Ground-state bootstrap of two coupled Kerr oscillators with two-photon driving

Bosonic modes a and b have, with no cut-off on the number of quanta,
  H = a†²a² − a†a − 2(a†² + a²) + 2b†²b² − 2b†b + 0.25a†b†ab.
Bound its lowest eigenvalue E₀ on both sides.

Bounds, including derived ones, are rounded outwards (lower ones down, upper ones up). Widths and growth factors come from the printed numbers, and keep two significant digits.

H conserves b†b. Means are taken in a ground state, averaged over all phase rotations that fix H and complex conjugation, so they are real. The equations of motion are
  [a, H] = 2a†a² + 0.25b†ab − 4a† − a
  [b, H] = 0.25a†ab + 4b†b² − 2b
Stationarity, ⟨[O, H]⟩ = 0, gives
  O = a²: 4⟨a†a³⟩ + 0.5⟨b†a²b⟩ − 8⟨a†a⟩ − 4 = 0
No operator lowers the ground energy, so ⟨O†[H, O]⟩ ≥ 0:
  O = a: −2⟨a†²a²⟩ − 0.25⟨a†b†ab⟩ + 4⟨a²⟩ + ⟨a†a⟩ ≥ 0
  O = a†: 2⟨a†²a²⟩ + 0.25⟨a†b†ab⟩ − 4⟨a²⟩ + 3⟨a†a⟩ + 0.25⟨b†b⟩ − 1 ≥ 0
  O = b: −0.25⟨a†b†ab⟩ − 4⟨b†²b²⟩ + 2⟨b†b⟩ ≥ 0
  O = b†: 0.25⟨a†b†ab⟩ + 4⟨b†²b²⟩ + 0.25⟨a†a⟩ + 6⟨b†b⟩ − 2 ≥ 0
  O = a†a: 8⟨a²⟩ ≥ 0
  O = a†b: 1.75⟨a†²b†a²b⟩ − 3.75⟨a†b†²ab²⟩ − 4⟨b†a²b⟩ + 4.5⟨a†b†ab⟩ − 3.75⟨b†²b²⟩ + ⟨b†b⟩ ≥ 0

For a short certificate, H equals −7.78 + 0.637(b†²)(b²) + v†Gv, where the positive pivots of G's Gaussian elimination show that it is a sum of squares:
  v = (a², b†b, a†a, a†², 1), G = [0.75655, 0.045, 0.07716, 0, −2.017; 0.045, 1.363, 0.125, −0.045, −1.6815; 0.07716, 0.125, 0.2143, −0.07716, −0.66545; 0, −0.045, −0.07716, 0.02915, 0.17132; −2.017, −1.6815, −0.66545, 0.17132, 7.7217], pivots ≈ 0.76, 1.4, 0.20, 3.1×10⁻⁴, 0.023
    v†Gv = a†²a² + 0.25a†b†ab + 1.363b†²b² − 2(a†² + a²) − a†a − 2b†b + 7.78
So E₀ ≥ −7.78.

By themselves, squares O†O with O above degree 2 add nothing, since their leading terms can't cancel. They count in the rows that impose both ⟨O†O⟩ ≥ 0 and ⟨O†[H, O]⟩ ≥ 0. The table has the least and greatest ⟨H⟩ that the constraints allow, for all O up to a degree, from exactly checked semidefinite duals. The width between them is relative to 1.19, the best upper bound's gain over the best coherent state, whose energy is about −6.488.

constraints | free moments | lower | upper | width | seconds
squares only | 9 | −7.754 | none | — | 0.06
both, degree 2 | 13 | −7.754 | −3.073 | 3.9 | 0.1
both, degree 3 | 22 | −7.748 | −7.526 | 0.19 | 0.4
both, degree 4 | 33 | −7.6817240 | −7.662 | 0.017 | 0.8
both, degree 5 | 46 | −7.68171899 | −7.6719 | 0.0083 | 2
both, degree 6 | 61 | −7.68171899 | −7.68171898 | 8.4×10⁻⁹ | 6

A trial state with 30 oscillator states a mode gives E₀ ≤ −7.68171898. With constraints left out at degree 4, each bound's distance from the opposite end of the best interval, [−7.68171899, −7.68171898], grows by the factor in brackets:

restriction | lower | upper
O above degree 2 only annihilates | −7.748 (×13000) | −6.373 (×66)
O above degree 2 has at most one creation operator | −7.6832 (×300) | −6.594 (×55)
no O above degree 2 mixes modes | −7.754 (×14000) | −6.051 (×83)
⟨O†[H, O]⟩ ≥ 0 only to degree 3, stationarity kept | −7.68197 (×50) | −7.662 (×1.0)
⟨O†O⟩ only to degree 3 | −7.702 (×4000) | −7.658 (×1.2)

With ⟨H⟩ at most the trial state's energy, the constraints bound other means, beside uncertified values.

mean of | certified at degree 4 | an optimum with squares only
a†a | [2.42109, 2.42112] | 2.52
b†b | [0.99999, 1.00001] | 1.00
a†²a² | [5.53890, 5.53895] | 5.53
a†² + a² | [4.70239, 4.70243] | 4.70
a†b†ab | [2.42109, 2.42112] | 2.52

The best coherent state, rounded to a = 1.6 and b = 0.6, gives E₀ ≤ −6.476. On the Fock states |1, 1⟩, |3, 1⟩, |5, 1⟩, |7, 1⟩, |9, 1⟩,
  H = [−2.75, −2√6, 0, 0, 0; −2√6, 1.75, −4√5, 0, 0; 0, −4√5, 14.25, −2√42, 0; 0, 0, −2√42, 34.75, −12√2; 0, 0, 0, −12√2, 63.25],
and the vector (0.99, 1, 0.51, 0.17, 0.04) gives E₀ ≤ −7.6781. The ratio ⟨a†²a²⟩/⟨a†a⟩² is in [0.9449, 0.9450], so the number distribution is narrower than Poisson's.